Weighted cluster bounds for the mass-imbalanced Hubbard model on the simple cubic lattice at n = 1

Spin-½ electrons move on an infinite three-dimensional lattice. The bond vectors, in the lattice basis, are (1,0,0), (0,1,0), (0,0,1). Each site has six bonds.

  H = Σ_bonds [−t↑ T↑_ij − t↓ T↓_ij] + Σ_sites (U/2) q_i²,

with T↑_ij = c†_i↑ c_j↑ + h.c., T↓_ij = c†_i↓ c_j↓ + h.c. and q_i = n_i − 1. Here t↑ = 1, t↓ = 0.2 and U = 2. There is n = 1 electron per site, with any magnetization, and e is the ground-state energy per site. How well do clusters of 2 to 8 sites bound e from below?

Bounds are rounded outwards (lower ones down, upper ones up), and levels are rounded down unless marked “about”. Unless stated otherwise, gaps and percentages come from the printed numbers.

Single bonds. Sharing each site's terms equally among its bonds writes H as a sum of two-site operators h.
  3 per cell: h = −T↑_12 − 0.2 T↓_12 + (1/6)(q_1² + q_2²). With N = 0 to 4 electrons the lowest levels are 1/3, −5/6, 1/6 − (1/30)√1321 ≥ −1.0449, −5/6 and 1/3.
A bond holds N = 2 on average, and that level lies on the levels' lower convex hull, so e ≥ 3 × [−1.0449] = −3.1347.

Upper bounds come from trial states. Uncorrelated sites, filled at random so as to minimize just the on-site terms, have energy 0. A Hartree–Fock state in a doubled cell (local spins up to 0.31, hardly any net spin, densities that differ by up to 0.30 on equivalent sites) gives e ≤ −0.7580. Separate rods holding 2/3 of the bonds, in matrix-product states of bond dimension 50, give e ≤ −0.5756. A gap is the distance from a lower bound to −0.7580, relative to the energy 0.7580 gained over the uncorrelated sites.

Anderson's clusters. Averaging a ground state over the lattice's symmetries keeps its energy and gives equivalent terms equal means. So if a cluster operator h has the same total coefficient, for each type of term, as one cell of H − μ Σ q_i, then e = ⟨h⟩, which is at least the lowest level λ of h over all sectors of particle number and Sᶻ. Each bound has its own best μ, and a cluster's means refer to a mixture of the lowest states of h with the right density. The table gives the lower bound on e when each total is shared equally, and when the shares are optimized. Sites are named by position, so 100 is the site at (1,0,0).
row | sites | shape | bonds | largest sector | equal weights | optimized | gap | seconds
(a) | 000 001 010 | path | 2 | 9 | −2.1624 | −2.0943 | 176% | 0.1
(b) | 000 001 010 011 | 4-ring | 4 | 36 | −1.4836 | −1.4836 | 96% | <0.1
(c) | 000 001 010 100 | star | 3 | 36 | −1.7713 | −1.6378 | 116% | 0.1
(d) | 000 001 010 011 100 | 4-ring, one dangling site | 5 | 100 | −1.6132 | −1.4405 | 90% | 0.4
(e) | 001 010 011 012 021 | star | 4 | 100 | −1.5455 | −1.3682 | 81% | 0.2
(f) | 000 001 010 011 100 101 | two 4-rings | 7 | 400 | −1.5254 | −1.4084 | 86% | 1
(g) | 001 010 011 012 021 111 | star | 5 | 400 | −1.3931 | −1.1859 | 56% | 0.9
(h) | 000 001 010 011 100 101 110 | three 4-rings | 9 | 1225 | −1.4350 | −1.3646 | 80% | 2
(i) | 011 101 110 111 112 121 211 | star | 6 | 1225 | −1.2809 | −1.0525 | 39% | 3
(j) | 000 001 010 011 100 101 110 111 | six 4-rings | 12 | 4900 | −1.3507 | −1.3507 | 78% | 5
(k) | 011 012 101 110 111 112 121 211 | 4-ring, four dangling sites | 8 | 4900 | −1.3705 | −1.0525 | 39% | 23
With equal weights (d), (e), (f), (h), (j) and (k) each lose to some smaller cluster. Optimized, (g) with 6 sites beats every equal-weight row. At equal size, optimized (e) beats (d), (g) beats (f), (i) beats (h) and (k) beats (j) despite having fewer bonds.

Number the sites as listed, from 1. Row (a) has bonds 12 13. Its optimized weights, at μ = 0, round to
  h = −0.6(T↓_12 + T↓_13)/2 − 3(T↑_12 + T↑_13)/2 + q_1².
With 0, 1, 2, … electrons the lowest levels are about 1.00, −1.68, −2.094, −2.094, −2.094, −1.68, 1.00. The proved minimum gives e ≥ −2.0943.

Row (e) has bonds 13 23 34 35. Its optimized weights, at μ = 0, round to
  h = −0.6(T↓_13 + T↓_23 + T↓_34 + T↓_35)/4 − 3(T↑_13 + T↑_23 + T↑_34 + T↑_35)/4 + q_3².
The levels are about 1.00, −1.08, −1.368, −1.368, −1.368, −1.368, −1.368, −1.368, −1.368, −1.08, 1.00. The proved minimum gives e ≥ −1.3682.

Row (g) has bonds 13 23 34 35 36. Its optimized weights, at μ = 0, round to
  h = −0.6(T↓_13 + T↓_23 + T↓_34 + T↓_35 + T↓_36)/5 − 3(T↑_13 + T↑_23 + T↑_34 + T↑_35 + T↑_36)/5 + q_3².
The levels are about 1.00, −0.93, −1.186, −1.186, −1.186, −1.186, −1.186, −1.186, −1.186, −1.186, −1.186, −0.93, 1.00. The proved minimum gives e ≥ −1.1859.

Row (i) has bonds 14 24 34 45 46 47. In its certificate, at μ = 0, h is the sum over rows of the coefficient times the average of the operators.
operators | equal share | mean at equal shares (uncertified) | optimized coefficient, rounded
q_i², total 1:
  q_1², q_2², q_3², q_5², q_6², q_7² | 6/7 | 0.13 | 0
  q_4² | 1/7 | 0.46 | 1
The terms that leave no choice add −3(T↑_14 + T↑_24 + T↑_34 + T↑_45 + T↑_46 + T↑_47)/6 − 0.6(T↓_14 + T↓_24 + T↓_34 + T↓_45 + T↓_46 + T↓_47)/6.
The levels are about 1.00, −0.82, −1.052, −1.052, −1.052, −1.052, −1.052, −1.052, −1.052, −1.052, −1.052, −1.052, −1.052, −0.82, 1.00. The proved minimum gives e ≥ −1.0525. Equal weights let ⟨q_4²⟩ exceed ⟨q_1²⟩ by 0.33, and the optimum brings both to about 0.34.

Reweighting (i) gains 0.2284, or 44% of its gap at equal weights. By the unrounded bounds of separate runs, reweighting only q_i² gives over 99% of that gain and only q_i gives under 1%.

The gap 0.2945 of (i) splits among the terms of H by the difference of their uncertified means:
term | coefficient per site | mean in the bound | in the best trial state | part of the gap
T↑_ij | −3 | 0.3865 | 0.3100 | 0.230
T↓_ij | −0.6 | 0.3865 | 0.2394 | 0.088
q_i² | 1 | 0.3390 | 0.3156 | −0.023

Result: −1.0525 ≤ e ≤ −0.7580, a gap of 39%. The lower bound comes from row (i), as worked above.